The order of the low levels of BeH₂⁴⁺ (isosceles triangle with apex angle 90°, R = 2 bohr)

Two electrons move in the continuum around fixed nuclei: H(1) and H(2) are each a distance R from Be, at an angle of 90°, where R = 2. In atomic units Ĥ = h₁ + h₂ + 1/r₁₂, with h = −∇²/2 − 1/r_H(1) − 4/r_Be − 1/r_H(2). Energies omit the nuclear repulsion, 2·4/2 + 1/2.828 ≈ 4.354. The point group is C2v, with H(1) at (0, 1.41, −0.94), Be at (0, 0, 0.47) and H(2) at (0, −1.41, −0.94). Levels are numbered 1¹A₁, 2¹A₁, … in each sector. How much of their order can be proved?

Bounds are rounded outwards (lower ones down, upper ones up). Gaps come from the printed numbers.

The states of h below −0.83 are counted by the eigenvalues above 1 of its Birman–Schwinger kernel. Expanding that in 1950 Sturmians, with a bound on the rest, shows that eigenvalue number 31 is at most 0.965, so there are only 30: 13×a₁ + 7×b₂ + 7×b₁ + 3×a₂. Gaussian orbitals |i⟩ approximate those, and 7×a₁ + 4×b₂ + 3×b₁ + a₂ more allow for correlation. Bounds on their residuals prove h ≥ Σ eᵢ|i⟩⟨i| − 0.83(1 − P), where P projects on all 45. These are the main ones used below, with their radius about the centre of charge, their mean inverse distance from each kind of centre (which shows where they sit) and their e:

orbital | √⟨r²⟩ | ⟨1/r_H(1)⟩ | ⟨1/r_Be⟩ | e
1a₁ | 0.635 | 0.50 | 4.00 | −9.005
2a₁ | 1.32 | 0.71 | 0.94 | −3.322
1b₂ | 1.42 | 0.63 | 0.93 | −3.120
1b₁ | 1.35 | 0.48 | 1.03 | −2.930
3a₁ | 1.7 | 0.40 | 1.04 | −2.777
2b₂ | 2.0 | 0.76 | 0.66 | −2.185
4a₁ | 2.1 | 0.69 | 0.69 | −2.015
5a₁ | 2.2 | 0.53 | 0.53 | −1.820
2b₁ | 2.2 | 0.47 | 0.55 | −1.748
1a₂ | 2.3 | 0.45 | 0.52 | −1.710

Without repulsion a configuration has its bare energy, the sum of its e. A state with an electron outside P is only known to lie above −9.005 − 0.83 = −9.835, a ceiling on every bound from these orbitals. Bazley's projection restores part of the repulsion: by Cauchy–Schwarz, 1/r₁₂ is at least the operator that is (Q r₁₂ Q)⁻¹ on a set Q of configurations and 0 elsewhere, so that replacement lowers every level. Here Q holds all 2025 products, and the true Ĥ in the same space gives upper bounds (52 s). Each gap is relative to the level's distance below the one-electron ion at −9.001.

level | leading configuration (uncertified) | its bare energy | lower | upper | gap
1¹A₁ | (1a₁)² 98% | −9.005 − 9.005 = −18.010 | −15.814 | −15.650 | 2.5%
1³A₁ | 1a₁ 2a₁ 95% | −9.005 − 3.322 = −12.327 | −11.598 | −11.588 | 0.39%
2¹A₁ | 1a₁ 2a₁ 92% | −9.005 − 3.322 = −12.327 | −11.526 | −11.502 | 0.96%
1³B₂ | 1a₁ 1b₂ 93% | −9.005 − 3.120 = −12.125 | −11.358 | −11.348 | 0.43%
1¹B₂ | 1a₁ 1b₂ 89% | −9.005 − 3.120 = −12.125 | −11.317 | −11.300 | 0.74%
1³B₁ | 1a₁ 1b₁ 95% | −9.005 − 2.930 = −11.935 | −11.085 | −11.072 | 0.63%
1¹B₁ | 1a₁ 1b₁ 91% | −9.005 − 2.930 = −11.935 | −11.020 | −10.996 | 1.2%
2³A₁ | 1a₁ 3a₁ 94% | −9.005 − 2.777 = −11.782 | −10.985 | −10.973 | 0.61%
3¹A₁ | 1a₁ 3a₁ 90% | −9.005 − 2.777 = −11.782 | −10.900 | −10.873 | 1.4%
2³B₂ | 1a₁ 2b₂ 91% | −9.005 − 2.185 = −11.190 | −10.584 | −10.566 | 1.2%
2¹B₂ | 1a₁ 2b₂ 85% | −9.005 − 2.185 = −11.190 | −10.548 | −10.521 | 1.8%
3³A₁ | 1a₁ 4a₁ 91% | −9.005 − 2.015 = −11.020 | −10.455 | −10.439 | 1.1%
4¹A₁ | 1a₁ 4a₁ 82% | −9.005 − 2.015 = −11.020 | −10.403 | −10.374 | 2.1%
4³A₁ | 1a₁ 5a₁ 94% | −9.005 − 1.820 = −10.825 | −10.344 | −10.329 | 1.1%
5¹A₁ | 1a₁ 5a₁ 89% | −9.005 − 1.820 = −10.825 | −10.339 | −10.323 | 1.2%
2³B₁ | 1a₁ 2b₁ 91% | −9.005 − 1.748 = −10.753 | −10.261 | −10.245 | 1.3%
2¹B₁ | 1a₁ 2b₁ 88% | −9.005 − 1.748 = −10.753 | −10.247 | −10.228 | 1.5%
1³A₂ | 1a₁ 1a₂ 94% | −9.005 − 1.710 = −10.715 | −10.241 | −10.226 | 1.2%
1¹A₂ | 1a₁ 1a₂ 94% | −9.005 − 1.710 = −10.715 | −10.240 | −10.225 | 1.2%

The same calculation puts every other level at −10.190 or above, so exactly 10·1 + 9·3 = 37 states lie lower, counting each level's spin and spatial degeneracy. The proved order is 1¹A₁ < 1³A₁ < 2¹A₁ < 1³B₂ < 1¹B₂ < 1³B₁ < 1¹B₁ < 2³A₁ < 3¹A₁ < 2³B₂ < 2¹B₂ < 3³A₁ < 4¹A₁ < {4³A₁, 5¹A₁} < {2³B₁, 2¹B₁, 1³A₂, 1¹A₂}, with chains of overlapping enclosures in braces. Within braces, 2³B₁ lies below 1³A₂ and 1¹A₂.

Separate Temple–Lehmann bounds with correlated Gaussians narrow 1¹A₁ to [−15.65907700, −15.65906940], 1³A₁ to [−11.588844, −11.588556], 2¹A₁ to [−11.50404, −11.50373], 1³B₂ to [−11.348860, −11.348730] and 3¹A₁ to [−10.87600, −10.87519].

Where one configuration makes up at least half of both a triplet and a singlet of the same symmetry, the best of these enclosures test Hund's rule. The means are those of the pure configuration in each spin:

configuration | levels | ⟨r₁₂⟩ | ⟨1/r₁₂⟩ | singlet − triplet | lower level
1a₁ 2a₁ | 1³A₁, 2¹A₁ | 1.50, 1.46 | 0.791, 0.928 | [0.084516, 0.085114] | triplet
1a₁ 1b₂ | 1³B₂, 1¹B₂ | 1.43, 1.37 | 0.851, 0.965 | [0.031730, 0.048860] | triplet
1a₁ 1b₁ | 1³B₁, 1¹B₁ | 1.30, 1.23 | 0.925, 1.07 | [0.052, 0.089] | triplet
1a₁ 3a₁ | 2³A₁, 3¹A₁ | 1.40, 1.35 | 0.855, 1.02 | [0.09700, 0.10981] | triplet
1a₁ 2b₂ | 2³B₂, 2¹B₂ | 2.01, 1.99 | 0.621, 0.675 | [0.018, 0.063] | triplet
1a₁ 4a₁ | 3³A₁, 4¹A₁ | 2.18, 2.16 | 0.594, 0.677 | [0.036, 0.081] | triplet
1a₁ 5a₁ | 4³A₁, 5¹A₁ | 2.22, 2.22 | 0.522, 0.530 | [−0.010, 0.021] | undecided
1a₁ 2b₁ | 2³B₁, 2¹B₁ | 2.28, 2.27 | 0.532, 0.555 | [−0.002, 0.033] | undecided
1a₁ 1a₂ | 1³A₂, 1¹A₂ | 2.23, 2.23 | 0.518, 0.521 | [−0.014, 0.016] | undecided